Choosing N-representability conditions beyond P, Q and G: 7 electrons in 7 orbitals of the radical [CH2]SCl

The radical CH₂ClS (SMILES [CH2]SCl). Bond lengths in Å: C–S 1.65; S–Cl 2.11; C–H5 1.07. We keep 7 electrons in 7 atom-centred combinations of ROHF/6-31G orbitals of the doublet, and freeze the other 34. They are 1 = sp(C→S), 2 = sp(S→C), 3 = sp(C→H5), 4 = s(H5), 5 = p(S→Cl), 6 = sp(Cl→S), 7 = p(C).

H = Σ h_pq E_pq + ½ Σ (pq|rs)(E_pq E_rs − δ_qr E_ps), where E_pq = a_p†a_q + b_p†b_q, and a and b annihilate up and down electrons. Our bounds are for this finite model, defined by these rounded integrals, with h_pq = h_qp, (pq|rs) = (qp|rs) = (rs|pq) and all others zero. Repulsion integrals under 5 were replaced by their mean field. All energies are in millihartree.
h11 = −3079, h22 = −2624, h33 = −2949, h44 = −2216, h55 = −2427, h66 = −2034, h77 = −2623, h12 = −485, h13 = −158, h14 = −58, h15 = −3, h16 = −13, h17 = 27, h23 = −61, h24 = −48, h25 = −164, h26 = −33, h27 = 6, h34 = −420, h35 = −46, h36 = 1, h37 = 25, h45 = 16, h46 = −7, h47 = −12, h56 = −260, h57 = 60, h67 = 20
(11|11) = 784, (11|22) = 439, (11|33) = 630, (11|44) = 365, (11|55) = 329, (11|66) = 206, (11|77) = 550, (22|22) = 606, (22|33) = 332, (22|44) = 235, (22|55) = 491, (22|66) = 263, (22|77) = 339, (33|33) = 810, (33|44) = 502, (33|55) = 268, (33|66) = 188, (33|77) = 565, (44|44) = 824, (44|55) = 205, (44|66) = 171, (44|77) = 359, (55|55) = 538, (55|66) = 317, (55|77) = 284, (66|66) = 592, (66|77) = 191, (77|77) = 526
(12|12) = 16, (13|13) = 61, (14|14) = 7, (17|17) = 52, (23|23) = 5, (25|25) = 52, (34|34) = 13, (37|37) = 64, (47|47) = 5, (56|56) = 10
(11|12) = 29, (11|13) = 17, (11|14) = 28, (11|15) = −7, (11|23) = 7, (11|25) = 9, (11|34) = −20, (11|36) = 5, (11|67) = −6, (22|12) = 34, (22|13) = 14, (22|14) = 15, (22|23) = −17, (22|24) = −7, (22|25) = 14, (22|34) = −6, (22|56) = 5, (33|13) = 14, (33|14) = 7, (33|15) = −8, (33|23) = 27, (33|25) = 12, (33|27) = −5, (33|35) = −10, (33|57) = 5, (33|67) = −7, (44|13) = 11, (44|14) = −26, (44|23) = 17, (44|25) = 12, (44|34) = 23, (44|35) = −5, (44|47) = 6, (55|12) = 8, (55|13) = 12, (55|14) = 10, (55|23) = −14, (55|24) = −5, (55|25) = 17, (55|56) = 19, (66|13) = 12, (66|15) = 6, (66|17) = −7, (66|25) = 22, (66|37) = −5, (66|56) = 18, (77|12) = 7, (77|14) = 14, (77|15) = −6, (77|23) = 13, (77|25) = 6, (77|34) = −8, (77|67) = −5
(12|13) = 5, (13|14) = −5, (13|23) = −5, (13|25) = 9, (13|34) = 5, (17|25) = −9, (17|37) = 27, (25|56) = 7

How cheaply can we bound the energy E of the lowest doublet to within 0.7? The variational 2-RDM (two-electron reduced density matrix) lower bound, or bootstrap, is a semidefinite program. Its unknowns are the one- and two-body moments (expectation values), and it minimizes ⟨H⟩ under conditions that the true state meets. The moments that it finds, the minimizer, need not be those of any state. They can be taken real, and averaged over spin rotations. For an open shell, averaging over rotations makes the program smaller but the bound weaker. We start with the sum rules ⟨N⟩ = 7, ⟨E_pq N⟩ = 7⟨E_pq⟩ and ⟨S²⟩ = ¾, and with ⟨O†O⟩ ≥ 0 for every O that removes two electrons (the P condition), adds two (Q) or moves one (G). At each step we try further conditions, going on to larger ones, up to a limit, if none gains much. We shortlist them by their results, and from that list keep the cheapest that meets the target, or else the cheapest that gains at least three quarters as much as the best.

For orbital 1, say, α1 = a1†a1, β1 = b1†b1, α1′ = 1 − α1, n1 = E11, q1 = n1 − 1, S1 is its spin, and s1 projects on single occupation. A configuration lists the number of electrons in each orbital. The upper bound comes from a trial state, here the lowest doublet eigenvector, at −12722.03. Its main configurations, with their weights rounded down, are 1111111 18.1%, 1120111 8.8%, 1111021 8.6%, 2011111 6.7%, 0211111 6.6%, 1120021 4.5%. Numbers are computed in floating point unless they are called proved. Proved bounds are rounded outwards. Unproved energies and gains can be off by 1 in their last digit, as we round them so that they add up. Working uses the printed numbers, an expectation value given without working uses the unrounded moments, and a 0 may be a small number rounded.

Step 1. P, Q and G give −12732.75, which leaves a gap of 10.72. We show a few of the moments, rounded, in units of 10⁻⁴. We mostly pick ones that differ a lot from the trial state's, or that a test below depends on.
moment | meaning | trial state | minimizer
S1·S7 | spin correlation of sp(C→S) and p(C) | 243 | 411
S2·S7 | spin correlation of sp(S→C) and p(C) | −255 | −431
S3·S4 | spin correlation of sp(C→H5) and s(H5) | −4242 | −4328
S3·S7 | spin correlation of sp(C→H5) and p(C) | 271 | 400
S6·S7 | spin correlation of sp(Cl→S) and p(C) | 371 | 528
E31 | an electron from sp(C→S) to sp(C→H5) | 156 | 152
E75 | an electron from p(S→Cl) to p(C) | −2538 | −2784
Against the trial state, the minimizer changes the terms of H that move no electrons by −15.9. Among the others, it saves most on moving an electron from p(S→Cl) to p(C) (−3.3), then an electron from sp(C→S) to sp(C→H5) (−1.6).

Erdahl's T1 condition is ⟨O†O + OO†⟩ ≥ 0 for any sum O of products of three annihilators. The three-body terms cancel. T2 is like T1, but for products of a creator followed by two annihilators. The negative eigenvalues of the whole T1 matrix, over spin orbitals, add up to −2281 in those units, with most weight on products of the orbitals 347 (8%), 127 (7%), 156 (6%) and 567 (6%). Those of T2 add up to −10549, led by 7†34 (2%), 7†12 (2%), 2†56 (2%) and 6†56 (2%).

To find the numbered tests, we scan thousands of simple inequalities at the minimizer, and pick a few that it breaks, favouring short ones with a large estimated gain. For contrast, we sometimes add one that it meets.

(1) This tests the amplitude for moving an electron from s(H5) to p(S→Cl) with the T2 operators u = b3†a3a4, v = b3†a3a5 and w = b7†a4a7, writing (u,v) for ⟨u†v + vu†⟩.
(u,u) = ⟨α3β3′α4 + α3′β3α4′⟩ = ⟨½ s3 + ⅔ S3·S4⟩ = ½(5796) + ⅔(−4328) ≈ 12.7
(v,v) = ⟨α3β3′α5 + α3′β3α5′⟩ = ⟨½ s3 + ⅔ S3·S5⟩ = ½(5796) + ⅔(−46) ≈ 2867
(w,w) = ⟨α4α7β7′ + α4′α7′β7⟩ = ⟨½ s7 + ⅔ S4·S7⟩ = ½(9101) + ⅔(−400) ≈ 4284
(u,v) = ⟨a5†a4α3 − a5†a4β3⟩ = ⟨−⅙ E54 − ⅙ E54q3 − ⅓ E34E53⟩ = −⅙(47) − ⅙(−342) − ⅓(654) ≈ −169
(u,w) = ⟨a3†b7†b3a7⟩ = ⟨−⅔ S3·S7⟩ = −⅔(400) ≈ −267
(v,w) = 0
For O = 17u + v + w, (O,O) = 289(12.7) + 2867 + 4284 + 34(−169) + 34(−267) + 2(0) ≈ −4003, which is impossible. The trial state gives 4172.

(2) This tests the amplitude for moving an electron from sp(S→C) to s(H5) with the T1 operators u = a3a4b7, v = b2a3a7 and w = a3b4a7.
(u,u) = ⟨α3α4β7 + α3′α4′β7′⟩ = ⟨¼ + ¼ q3q4 + ¼ q3q7 + ¼ q4q7 + ⅓ S3·S4 − ⅓ S3·S7 − ⅓ S4·S7⟩ = 8
(v,v) = ⟨β2α3α7 + β2′α3′α7′⟩ = ⟨¼ + ¼ q2q3 + ¼ q2q7 + ¼ q3q7 − ⅓ S2·S3 − ⅓ S2·S7 + ⅓ S3·S7⟩ = 2872
(w,w) = ⟨α3β4α7 + α3′β4′α7′⟩ = ⟨¼ + ¼ q3q4 + ¼ q3q7 + ¼ q4q7 − ⅓ S3·S4 + ⅓ S3·S7 − ⅓ S4·S7⟩ = 3160
(u,v) = ⟨a4†b7†b2a7⟩ = ⟨⅙ E42 + ⅙ E42q7 + ⅓ E72E47⟩ = 200
(u,w) = ⟨−a4†b7†b4a7⟩ = ⟨⅔ S4·S7⟩ = −267
(v,w) = ⟨b4†b2 − b4†b2α3 − b4†b2α7⟩ = ⟨−⅙ E42 − ⅓ E42q3 − ⅓ E42q7 − ⅙ E32E43 − ⅙ E72E47⟩ = −70
For O = 15u − v + w, (O,O) = 225(8) + 2872 + 3160 − 30(200) + 30(−267) − 2(−70) = −6038, which is impossible. The trial state gives 4603. Mixing in 6038/10641 ≈ 57% of the trial state would repair it, so alone it can close at most that much of the gap.

Braces limit O to some orbitals. Three sets in braces give the orbitals for each of O's three factors. Doublet or quartet limits O to that spin. We can ask that a few orbitals have a positive reduced density matrix, with only the electron numbers and spins that the other orbitals can complete. Its higher moments are new unknowns, shared with any other condition on those orbitals.
A condition's cost is its number of Lagrange multipliers: one for an equation or inequality, and r(r + 1)/2 for each spin block with r rows, which makes 3724 for P, Q and G. Its least eigenvalue is that of its matrix at the current minimizer, in the moments' units, with a row for each distinct product of operators. Its gain is the rise in the bound when we add it and solve again. A density matrix has a row for each allowed state. Higher moments are chosen to make the least eigenvalue as large as possible, even where kept conditions share them.
To search for good orbitals for a type of condition, we estimate the gains of many choices, solve with up to three of the most promising, and list the best. Other candidates may just take the orbitals of a numbered test. In all we solve with 15 conditions, and list 7.
condition | cost | least eigenvalue | gain
(2) alone | 1 | – | 0.51
density matrix of {3,4,7} | 105 | −3.8 | 0.59
T2 on {3,7}†{3,7}{4,5} | 172 | −28 | 0.39
quartet T2 on {1,2,6,7} | 300 | −21 | 0.54
T2 on {3,4,7} | 423 | −45 | 0.49
quartet T1 | 630 | −27 | 1.61
doublet T1 on {2,3}{1,3,7}{2,3,4,5,7} | 741 | −61 | 1.99
We keep quartet T1, and the gap falls to 9.11.

Step 2.
moment | meaning | trial state | minimizer
S1·S7 | spin correlation of sp(C→S) and p(C) | 243 | 398
S3·S4 | spin correlation of sp(C→H5) and s(H5) | −4242 | −4323
S3·S7 | spin correlation of sp(C→H5) and p(C) | 271 | 422
S5·S7 | spin correlation of p(S→Cl) and p(C) | −413 | −608
E75 | an electron from p(S→Cl) to p(C) | −2538 | −2708

The negative eigenvalues of T1 add up to −1371, led by 347 (9%), 127 (6%), 156 (5%) and 567 (4%). Those of T2 add up to −7014, led by 7†34 (2%), 7†12 (2%), 3†37 (2%) and 6†56 (2%).

(3) This tests the amplitude for moving an electron from s(H5) to p(S→Cl) with the T1 operators u = a3a4b7, v = a3a5b7 and w = b3a4a7.
(u,u) = ⟨α3α4β7 + α3′α4′β7′⟩ = ⟨¼ + ¼ q3q4 + ¼ q3q7 + ¼ q4q7 + ⅓ S3·S4 − ⅓ S3·S7 − ⅓ S4·S7⟩ = 7
(v,v) = ⟨α3α5β7 + α3′α5′β7′⟩ = ⟨¼ + ¼ q3q5 + ¼ q3q7 + ¼ q5q7 + ⅓ S3·S5 − ⅓ S3·S7 − ⅓ S5·S7⟩ = 2310
(w,w) = ⟨β3α4α7 + β3′α4′α7′⟩ = ⟨¼ + ¼ q3q4 + ¼ q3q7 + ¼ q4q7 − ⅓ S3·S4 − ⅓ S3·S7 + ⅓ S4·S7⟩ = 2615
(u,v) = ⟨−a5†a4 + a5†a4α3 + a5†a4β7⟩ = ⟨⅙ E54q3 + ⅓ E54q7 − ⅙ E34E53 + ⅙ E74E57⟩ = −135
(u,w) = ⟨−a3†b7†b3a7⟩ = ⟨⅔ S3·S7⟩ = 281
(v,w) = 0
For O = 13u + v − w, (O,O) = 169(7) + 2310 + 2615 + 26(−135) − 26(281) − 2(0) = −4708, which is impossible. The trial state gives 1334.

(4) An odd number of electrons in sp(C→H5), s(H5) and p(C) leaves a net spin. With Y = q3 + q4 + q7 and T = S3 + S4 − S7, Y + 2Tz is odd, so its square is at least 1, and averaging over rotations gives 3Y² + 4T² ≥ 3.
⟨Y²⟩ = ⟨3 − s3 − s4 − s7 + 2 q3q4 + 2 q3q7 + 2 q4q7⟩ = 30000 − 5797 − 5825 − 9160 + 2(−4142) + 2(−198) + 2(146) = 830
⟨T²⟩ = ⟨¾ s3 + ¾ s4 + ¾ s7 + 2 S3·S4 − 2 S3·S7 − 2 S4·S7⟩ = ¾(5797) + ¾(5825) + ¾(9160) + 2(−4323) − 2(422) − 2(−411) = 6918.5
⟨3Y² + 4T² − 3⟩ = 3(830) + 4(6918.5) − 30000 = 164, so it holds. The trial state gives 669.

(5) This tests the amplitude for moving an electron from sp(S→C) to sp(Cl→S) with the T2 operators u = a7†a1a2, v = a7†a1a6 and w = b7†b1a2.
(u,u) = ⟨α1α2α7′ + α1′α2′α7⟩ = ⟨¼ + ¼ q1q2 − ¼ q1q7 − ¼ q2q7 + ⅓ S1·S2 − ⅓ S1·S7 − ⅓ S2·S7⟩ = 26
(v,v) = ⟨α1α6α7′ + α1′α6′α7⟩ = ⟨¼ + ¼ q1q6 − ¼ q1q7 − ¼ q6q7 + ⅓ S1·S6 − ⅓ S1·S7 − ⅓ S6·S7⟩ = 2339
(w,w) = ⟨β1α2β7′ + β1′α2′β7⟩ = ⟨¼ + ¼ q1q2 − ¼ q1q7 − ¼ q2q7 − ⅓ S1·S2 − ⅓ S1·S7 + ⅓ S2·S7⟩ = 2625
(u,v) = ⟨a6†a2α1 − a6†a2α7⟩ = ⟨⅙ E62q1 − ⅙ E62q7 − ⅙ E12E61 + ⅙ E72E67⟩ = 194
(u,w) = ⟨a1†b7†b1a7⟩ = ⟨−⅔ S1·S7⟩ = −265
(v,w) = 0
For O = 12u − v + w, (O,O) = 144(26) + 2339 + 2625 − 24(194) + 24(−265) − 2(0) = −2308, which is impossible. The trial state gives 1950. So alone it can close at most 2308/4258 ≈ 54% of the gap.

We solve with 17 conditions, and list 9.
condition | cost | least eigenvalue | gain
(5) alone | 1 | – | 0.25
(3) with any coefficients | 6 | −31 | 0.80
(5) with any coefficients | 6 | −17 | 0.25
T1 on {3}{7}{4,5} | 13 | −45 | 0.88
density matrix of {3,4,7} | 105 | −4.6 | 1.10
quartet T2 on {3,4,5,7} | 300 | −17 | 0.45
T2 on {3,4,7} | 423 | −53 | 0.94
doublet T1 on {2,3}{1,3,7}{2,3,4,5,7} | 741 | −57 | 1.97
doublet T1 on {1,3,7}{2,3,7}{4,5,7} | 741 | −59 | 2.17
The last addition has raised the gain of the density matrix of {3,4,7} from 0.59 to 1.10. We keep doublet T1 on {1,3,7}{2,3,7}{4,5,7}, and the gap falls to 6.94.

Step 3.
moment | meaning | trial state | minimizer
S1·S6 | spin correlation of sp(C→S) and sp(Cl→S) | 68 | 149
S5·S7 | spin correlation of p(S→Cl) and p(C) | −413 | −596
S6·S7 | spin correlation of sp(Cl→S) and p(C) | 371 | 555
E31 | an electron from sp(C→S) to sp(C→H5) | 156 | 182
E75 | an electron from p(S→Cl) to p(C) | −2538 | −2779

The negative eigenvalues of T1 add up to −1124, led by 567 (9%), 156 (4%), 577 (4%) and 126 (4%). Those of T2 add up to −5942, led by 6†56 (2%), 5†56 (2%), 7†56 (2%) and 6†67 (2%).

T2′ extends T2 by letting each of its two squares add its own single annihilators, on any of the same orbitals, to O.
We solve with 33 conditions, and list 12. From a long list like this one we also drop some at random, but never the best of all.
condition | cost | least eigenvalue | gain
density matrix of {5,6,7} | 105 | −3.6 | 0.24
quartet T1 on {1,2,3,4,5,6} | 210 | 0.83 | 0.00
quartet T2 on {1,2,6,7} | 300 | −10 | 0.10
density matrices of all pairs | 315 | 0.50 | 0.00
T2′ on {5,6,7} | 606 | −39 | 0.13
doublet T1 on {1,5,6,7}{2,5,6,7}{2,5,6,7} | 666 | −48 | 0.60
T1 on {1,2,5,6,7} | 875 | −48 | 0.70
quartet T2 on {1,2,3,5,6,7}†{1,5,6,7}{2,5,6,7} | 1830 | −26 | 0.67
density matrices of {1,2,5,6} and {1,5,6,7} | 1886 | −1.4 | 1.39
T1 on {1,2,3,5,6,7} | 2695 | −62 | 1.87
quartet T2 on {1,2,3,5,6,7} | 4095 | −33 | 1.16
T2′ on {1,2,5,6}†{2,6,7}{1,5,6,7} | 4761 | −64 | 0.87
We keep T1 on {1,2,3,5,6,7}, and the gap falls to 5.07.

Step 4. The unit is now 10⁻⁵.
moment | meaning | trial state | minimizer
S3·S7 | spin correlation of sp(C→H5) and p(C) | 2708 | 3618
S4·S6 | spin correlation of s(H5) and sp(Cl→S) | −263 | 148
S4·S7 | spin correlation of s(H5) and p(C) | −2938 | −3998
E31 | an electron from sp(C→S) to sp(C→H5) | 1557 | 1787
E75 | an electron from p(S→Cl) to p(C) | −25382 | −26598
Against the trial state, the minimizer changes the terms of H that move no electrons by −7.4. Among the others, it saves most on moving an electron from p(S→Cl) to p(C) (−1.6), then an electron from sp(C→S) to sp(C→H5) (−1.5), then a pair from sp(C→S) to sp(C→H5) (−0.7).

The negative eigenvalues of T1 add up to −6069, led by 346 (6%), 456 (5%), 345 (5%) and 347 (5%). Those of T2 add up to −36703, led by 4†34 (2%), 7†34 (2%), 4†47 (2%) and 3†34 (2%).

(6) Let T = S1 + S2, the spin of sp(C→S) and sp(S→C), and R = S − T. They must couple to spin ½, so T·S = ½(S² + T² − R²) is 0 if T² = 0, and otherwise has these ranges: T² = ¾, −¼ to ¾; T² = 2, −½ to 1. So T² + 3 T·S ≥ 0.
⟨T²⟩ = ⟨¾ s1 + ¾ s2 + 2 S1·S2⟩ = ¾(57185) + ¾(57102) + 2(−42401) ≈ 913
⟨T·R⟩ = ⟨S1·S3 + S1·S4 + S1·S5 + S1·S6 + S1·S7 + S2·S3 + S2·S4 + S2·S5 + S2·S6 + S2·S7⟩ = 1016 + (−1143) + (−1470) + 1088 + 2932 + (−1030) + 948 + 1289 + (−1603) + (−3182) = −1155
With T·S = T² + T·R, ⟨T² + 3 T·S⟩ = ⟨4 T² + 3 T·R⟩ = 4(913) + 3(−1155) = 187, so it holds. The trial state gives 1858.

We solve with 12 conditions, and list 8.
condition | cost | least eigenvalue | gain
density matrices of all pairs | 315 | 1.4 | 0.00
density matrix of {2,3,4,7} | 943 | −3.7 | 0.67
density matrices of {1,2,5,6} and {1,5,6,7} | 1886 | −1.6 | 0.22
doublet T1 on {2,3,4,6}{2,3,6,7}{1,3,4,6,7} | 2016 | −230 | 0.75
quartet T2 on {1,2,3,4,5,7} | 4095 | −242 | 0.83
all of T1 | 6958 | −371 | 2.20
quartet T2 | 10878 | −321 | 1.43
T2′ on {1,3,4,5,6,7}†{3,4,6}{3,4,5,6,7} | 11076 | −628 | 0.97
The last addition has cut the gain of the density matrices of {1,2,5,6} and {1,5,6,7} from 1.39 to 0.22. We keep all of T1, and the gap falls to 2.87.

Step 5. The unit is now 10⁻⁴.
moment | meaning | trial state | minimizer
S3·S7 | spin correlation of sp(C→H5) and p(C) | 271 | 334
S4·S6 | spin correlation of s(H5) and sp(Cl→S) | −26 | 19
S4·S7 | spin correlation of s(H5) and p(C) | −294 | −366
E31 | an electron from sp(C→S) to sp(C→H5) | 156 | 179
E75 | an electron from p(S→Cl) to p(C) | −2538 | −2595

The negative eigenvalues of T2 add up to −711, led by 4†34 (4%), 6†56 (3%), 4†47 (3%) and 3†37 (3%).

We solve with 6 conditions, and list 5.
condition | cost | least eigenvalue | gain
density matrices of all pairs | 315 | 0.16 | 0.00
density matrix of {1,3,4,7} | 943 | −0.12 | 0.22
density matrices of {1,3,4,7} and {2,3,4,7} | 1886 | −0.13 | 0.27
quartet T2 | 10878 | −9.5 | 0.46
T2′ on {1,2,3,4,5,6}†{2,3,5,6,7}{1,2,3,5,6,7} | 29295 | −31 | 1.01
We keep T2′ on {1,2,3,4,5,6}†{2,3,5,6,7}{1,2,3,5,6,7}, and the gap falls to 1.86.

Step 6.
moment | meaning | trial state | minimizer
S2·S7 | spin correlation of sp(S→C) and p(C) | −255 | −299
S3·S7 | spin correlation of sp(C→H5) and p(C) | 271 | 319
S4·S7 | spin correlation of s(H5) and p(C) | −294 | −348
E31 | an electron from sp(C→S) to sp(C→H5) | 156 | 174
E75 | an electron from p(S→Cl) to p(C) | −2538 | −2557

The negative eigenvalues of T2 add up to −276, led by 7†34 (9%), 4†47 (9%), 3†37 (9%) and 4†34 (7%).

We solve with 5 conditions, and list 4.
condition | cost | least eigenvalue | gain
density matrix of {1,3,4,7} | 943 | −0.14 | 0.21
density matrices of {1,3,4,7} and {2,3,4,7} | 1886 | −0.14 | 0.26
quartet T2 | 10878 | −9.8 | 0.30
all of T2 | 69874 | −12 | 0.83
We keep all of T2, and the gap falls to 1.03.

We stop here, as the conditions have grown too costly.

These six additions cost 110193, and fall short of the target. Leaving out each addition in turn would lose 0.00, 0.00, 0.00, 0.05, 0.16 and 0.83. For comparison, P, Q and G would leave 2.87 with all of T1 at a cost of 6958, or 0.23 with all of T2′ at a cost of 74781.

For the member of the multiplet with Sz = S, which S₊ annihilates, instead of the average over rotations, P, Q and G alone would cost 10675 and leave an energy gap of 4.49.

For the conditions that we kept, the Lagrange multipliers write H as a constant plus terms with nonnegative expectation values (a sum-of-squares certificate, too long to print). Rounding them and the trial state, checking in exact arithmetic and rounding the result outwards proves −12723.07 ≤ E ≤ −12722.03.
Evaluating the certificate in the trial state shows where the remaining gap is, rounded so as to add up: 0.02 in P, 0.01 in Q, 0.22 in G, 0.06 in all of T1, 0.16 in T2′ on {1,2,3,4,5,6}†{2,3,5,6,7}{1,2,3,5,6,7} and 0.56 in all of T2. The other conditions have under 0.01 each.